Bounds on the magnetization of the infinite-U Hubbard model on the diamond chain at n = 2/3

Spin-½ electrons move on an infinite one-dimensional lattice with sites A, B and C in each cell, and the operators c are projected so that no site is doubly occupied. Each cell's bonds, with the far end's cell offset in brackets, are A–B, A–C, B–A(1), C–A(1). Coordination numbers are 4 for A, and 2 for B and C.

  H = −Σ_bonds t T_ij,

with T_ij = Σ_σ (c†_iσ c_jσ + h.c.) and n_i = n_i↑ + n_i↓. Here t = 1. There are n = 2/3 electrons per site, or 2 per cell. Let m be twice the total Sᶻ per site, and e(m) the lowest energy per site at that m. How large can m be in a ground state, with and without a field term −b m?

Bounds are rounded outwards (lower ones down, upper ones up), and the lines' intercepts down. Percentages come from the printed numbers, and the percentage of saturation is rounded up.

Lower bounds come from Anderson's argument. In a symmetry-averaged state equivalent terms have equal means, so one cell of H − μ Σ n_i − 2bSᶻ has the same mean as any cluster operator h with the same total coefficient for each type of term. That mean is at least the lowest level of h over all particle numbers. The equivalent sites are B ~ C. The coefficients are optimized on the sites A0 B0 C0 A1 B1, and then on A0 B0 C0 A1 B1 C1 A2 B2 C2 A3, there with T_ij and S_i·S_j allowed on further pairs (S_i the spin at i), in 15 s a point. Sites are named by position, so B1 is site B of cell 1. Upper bounds are from matrix-product states of bond dimension up to 56. The gap between the two is given relative to the energy 0.6735 that the lowest trial state gains over uncorrelated sites, filled at random. These have energy 0.

At m = 1/6, with sites numbered from 1 as listed, the coefficients on five sites, at μ = 1.22 and b = 0, round to
  h = −1.47(T_12 + T_13)/2 − 2.09(T_24 + T_34)/2 − 0.44 T_45 − 0.53 n_1 − 0.69 n_4 − 2.38(n_2 + n_3)/2 − 0.06 n_5 + 0.01 Sᶻ_1 − 0.01 Sᶻ_4.
With 0, 1, 2, … electrons the lowest levels are about 0.00, −2.77, −4.43, −4.648, −4.648, −3.67. The proved minimum gives e ≥ [−4.6483 + 1.22 × 2]/3 = −0.7361.

At m = 1/2, the coefficients on five sites, at μ = 0.648 and b = 0.164, round to
  h = −1.372(T_12 + T_13)/2 − 2.009(T_24 + T_34)/2 − 0.619 T_45 − 0.195 n_1 − 0.453 n_4 − 0.99(n_2 + n_3)/2 − 0.306 n_5 − 0.166 Sᶻ_1 − 0.162 Sᶻ_4 − 0.664(Sᶻ_2 + Sᶻ_3)/2 + 0.008 Sᶻ_5.
The levels are about 0.00, −2.35, −3.39, −3.693, −3.693, −2.44. The proved minimum gives e ≥ [−3.6935 + 0.648 × 2 + 0.164 × 1.5]/3 ≥ −0.7172.

The table's other lower bounds, including all those on 10 sites, come from separate certificates that are not shown. Unless stated otherwise, what follows uses the better lower bound in each row. Full polarization is m = 2/3. Each certificate holds at every m, as a line of slope b below e(m).
m | lower bound, 5 sites | lower bound, 10 sites | upper bound | gap | the better bound's line
0 | −0.7359 | −0.6769 | −0.6735 | 0.50% | −0.6769
1/6 | −0.7361 | −0.6712 | −0.6598 | 1.7% | −0.6784 + 0.043m
2/9 | −0.7359 | −0.6683 | −0.6551 | 2.0% | −0.6819 + 0.061m
1/3 | −0.7341 | −0.6607 | −0.6454 | 2.3% | −0.6857 + 0.075m
4/9 | −0.7249 | −0.6517 | −0.6334 | 2.7% | −0.6922 + 0.091m
1/2 | −0.7172 | −0.6461 | −0.6265 | 2.9% | −0.7001 + 0.108m
2/3 | −0.6667 | −0.6160 | −0.6002 | 2.3% | –
At full polarization any large enough b will do, so no line is listed.

Without a field, no line may lie above a trial energy at the ground state's m. Here the state with m = 0 reaches −0.6735, so m ≤ (−0.6735 + 0.6784)/0.043 ≤ 0.12. That is 18% of saturation at most. By convexity and spin reversal e(0) is the minimum, so full polarization costs at least −0.6160 + 0.6735 = 0.0575 and at most −0.6002 + 0.6769 = 0.0767 per site. To beat the state with m = 1/3, saturation needs b ≥ (−0.6160 + 0.6454)/(1/3) ≥ 0.088.

In a field, m minimizes e − bm. A line a + sm and a trial value Φ of e − bm then require a + (s − b)m ≤ Φ.
  At b = 0.02 the state with m = 0 reaches −0.6735, so m ≤ (−0.6735 + 0.6819)/(0.061 − 0.02) ≤ 0.21.
  At b = 0.04 the state with m = 0 reaches −0.6735, so m ≤ (−0.6735 + 0.6857)/(0.075 − 0.04) ≤ 0.35.
  At b = 0.06 the state with m = 0 reaches −0.6735, so m ≤ (−0.6735 + 0.7001)/(0.108 − 0.06) ≤ 0.56.
  At b = 0.08 the table's lines give no useful limit on m.

Convexity also brackets the field that holds a given m between chords:
  m = 1/6: b ≥ (−0.6712 + 0.6735)/(1/6) ≥ 0.01 and b ≤ (−0.6265 + 0.6712)/(1/3) ≤ 0.14
  m = 2/9: b ≥ (−0.6683 + 0.6735)/(2/9) ≥ 0.02 and b ≤ (−0.6265 + 0.6683)/(5/18) ≤ 0.16
  m = 1/3: b ≥ (−0.6607 + 0.6735)/(1/3) ≥ 0.03 and b ≤ (−0.6002 + 0.6607)/(1/3) ≤ 0.19
  m = 4/9: b ≥ (−0.6517 + 0.6735)/(4/9) ≥ 0.04 and b ≤ (−0.6002 + 0.6517)/(2/9) ≤ 0.24
  m = 1/2: b ≥ (−0.6461 + 0.6735)/0.5 ≥ 0.05 and b ≤ (−0.6002 + 0.6461)/(1/6) ≤ 0.28